Inner projections for two particles in a three-dimensional trap, with Rydberg-dressed repulsion

Two particles in ℝ³ have H = ½(p₁² + p₂² + r₁² + r₂²) + V in oscillator units, with V = 100/(1 + r⁶) at distance r. E is the lowest level with relative angular momentum 1 (as for polarized fermions) and an unexcited centre of mass.

Bounds are rounded outwards (lower ones down, upper ones up). Gaps come from the printed numbers.

Write the state as f(r) times the free r exp(−r²/4). On f, H = 4 + K + V, and means ⟨…⟩ have the weight r⁴ exp(−r²/2). Here Krᵏ = k rᵏ − k(k + 3) rᵏ⁻², so Kr² = −10 + 2r² and Kr³ = −18r + 3r³. Its levels are 0, 2, 4, … ⟨Krᵏ⟩ = 0 and ⟨r⟩ = μ = (8/3)√(2/π) ≈ 2.127692 give ⟨r²⟩ = 5, ⟨r³⟩ = 6μ, ⟨r⁴⟩ = 35, ⟨r⁵⟩ = 48μ, ⟨r⁶⟩ = 315, ⟨r⁷⟩ = 480μ, ⟨r⁸⟩ = 3465, ⟨r⁹⟩ = 5760μ, ⟨r¹⁰⟩ = 45045, ⟨r¹¹⟩ = 80640μ and ⟨r¹²⟩ = 675675.

Schwarz's inequality gives V ≥ |g⟩⟨g|/⟨g²/V⟩ for any g. Choosing g = (K − ε)f makes this weaker repulsion solvable: it lifts as many of K's levels above ε as the quadratic form G = ⟨fg⟩ + ⟨g²/V⟩ has negative directions. Try f = 1, with Kf = 0 and 1/V = (1 + r⁶)/100:
⟨(1 + r⁶)f²⟩ = ⟨1 + r⁶⟩ = 1 + 315 = 316.
So G = (79/25)ε² − ε, negative from 0 to 0.316. Hence E − 4 ≥ 0.316.

At ε = 1.099, one level must be lifted:
f = 1 − 1.95r² + 0.187r³
g = 18.401 − 3.366r − 1.75695r² + 0.355487r³
⟨fg⟩ ≈ −30.2249
⟨g²/V⟩ ≈ 30.2173.
G ≈ −0.0076 < 0, so E − 4 ≥ 1.099. Bazley's projection on 1, 2, 4, 8 and 16 of K's eigenfunctions gives 0.316, 0.775, 1.123, 1.140 and 1.1560.

Building f from the first n of 1, r², r³, …, with Rayleigh–Ritz in the same, encloses E − 4. Gaps are relative to V's shift of this level, about 1.16.
n | lower | upper | gap | time
2 | 0.77 | 1.20 | 37% | 9 ms
3 | 1.099 | 1.191 | 7.9% | 0.25 s
4 | 1.132 | 1.174 | 3.6% | 0.11 s
6 | 1.142 | 1.159 | 1.5% | 20 ms
8 | 1.1554 | 1.1580 | 0.22% | 30 ms
12 | 1.15697 | 1.15737 | 0.034% | 80 ms
16 | 1.157222 | 1.157314 | 0.0079% | 0.14 s
24 | 1.1573043 | 1.1573078 | 0.00030% | 0.29 s
So 5.1573043 ≤ E ≤ 5.1573078.